A ring of 24 squares around 1/6 of a flux quantum

A B · · · ·
C D E F G H
I J ○ ○ K L
M N O P Q R
S T U V W X

A flux f = 1/6 threads the hole ○, and the lettered unit squares are field-free, with Neumann walls. Bound the lowest eigenvalue λ₁ of the continuum magnetic Laplacian.

Bounds, including those on the difference between two levels, are rounded outwards (lower ones down, upper ones up). Gaps and that difference come from the printed bounds.

For an upper bound, let ψ have constant modulus, and let its phase change only across the strips from the hole to the outside: E and F of length 1; IJ, KL, OU and PV of length 2. They add like resistors, to Σ1/length = 4, so λ₁ ≤ (π/3)²/(24×4) ≤ 0.0115.

From below, split ψ into its means on the squares and a remainder, which costs at least π². That gives 1/λ₁ ≤ 1/a + 1/π², where a is the lowest level of the squares' graph Laplacian, with the phase π/3 on NO and TU. Less 0.00626, that matrix has these Gaussian pivots:

square | neighbours | diagonal | pivot
A | B C | 1.99374 | 1.994
B | A D | 1.99374 | 1.492
C | A D I | 2.99374 | 2.324
D | B C E J | 3.99374 | 2.555
E | D F | 1.99374 | 1.602
F | E G | 1.99374 | 1.370
G | F H K | 2.99374 | 2.264
H | G L | 1.99374 | 1.552
I | C J M | 2.99374 | 2.382
J | D I N | 2.99374 | 1.719
K | G L Q | 2.99374 | 2.414
L | H K R | 2.99374 | 1.657
M | I N S | 2.99374 | 2.392
N | J M O T | 3.99374 | 2.669
O | N P U | 2.99374 | 2.619
P | O Q V | 2.99374 | 2.612
Q | K P R W | 3.99374 | 3.015
R | L Q X | 2.99374 | 1.802
S | M T | 1.99374 | 1.438
T | N S U | 2.99374 | 1.474
U | O T V | 2.99374 | 1.474
V | P U W | 2.99374 | 1.452
W | Q V X | 2.99374 | 1.409
X | R W | 1.99374 | 0.00012

All 24 are positive, so a > 0.00626 and λ₁ ≥ 0.00625. On Crouzeix–Raviart triangles of diameter h:

h | edges | Liu's bound | linear Ritz | gap/Ritz | time
1 | 158 | 0.00668 | 0.00792 | 16% | 20 ms
1/2 | 604 | 0.00700 | 0.00751 | 6.8% | 40 ms
1/4 | 2360 | 0.00714 | 0.00735 | 2.9% | 90 ms
1/8 | 9328 | 0.007203 | 0.007283 | 1.1% | 0.4 s

Given Liu's bound on a higher level, Lehmann–Goerisch with quartic elements encloses two.

f | graph bound | given | λ₁ | λ₂ | strips' bound
1/10 | 0.00226 | λ₃ ≥ 0.359 | 0.002626 to 0.002627 | 0.1802 to 0.1803 | π²/2400 ≤ 0.00412
1/6 | 0.00625 | λ₃ ≥ 0.376 | 0.007242 to 0.007243 | 0.1652 to 0.1653 | π²/864 ≤ 0.0115
1/5 | 0.00896 | λ₃ ≥ 0.386 | 0.01037 to 0.01038 | 0.1564 to 0.1565 | π²/600 ≤ 0.0165
3/10 | 0.0195 | λ₃ ≥ 0.418 | 0.02273 to 0.02274 | 0.1285 to 0.1286 | 3π²/800 ≤ 0.0371
2/5 | 0.0325 | λ₃ ≥ 0.444 | 0.03801 to 0.03803 | 0.1026 to 0.1027 | π²/150 ≤ 0.0658
9/20 | 0.0383 | λ₃ ≥ 0.452 | 0.04481 to 0.04482 | 0.09310 to 0.09312 | 27π²/3200 ≤ 0.0833
1/2 | 0.0408 | λ₃ ≥ 0.455 | 0.04783 to 0.04784 | 0.08916 to 0.08917 | π²/96 ≤ 0.103

At f = 1/2 they avoid crossing by 0.0413 to 0.0414, and the lower quartic state has these probabilities, in percent and uncertified:

3.9 3.4   ·   ·   ·   ·
4.1 3.1 0.9 0.1 1.4 2.3
4.9 4.4   ○   ○ 2.8 3.1
5.8 5.7 5.8 5.3 4.4 4.2
6.3 6.2 6.1 5.7 5.2 4.9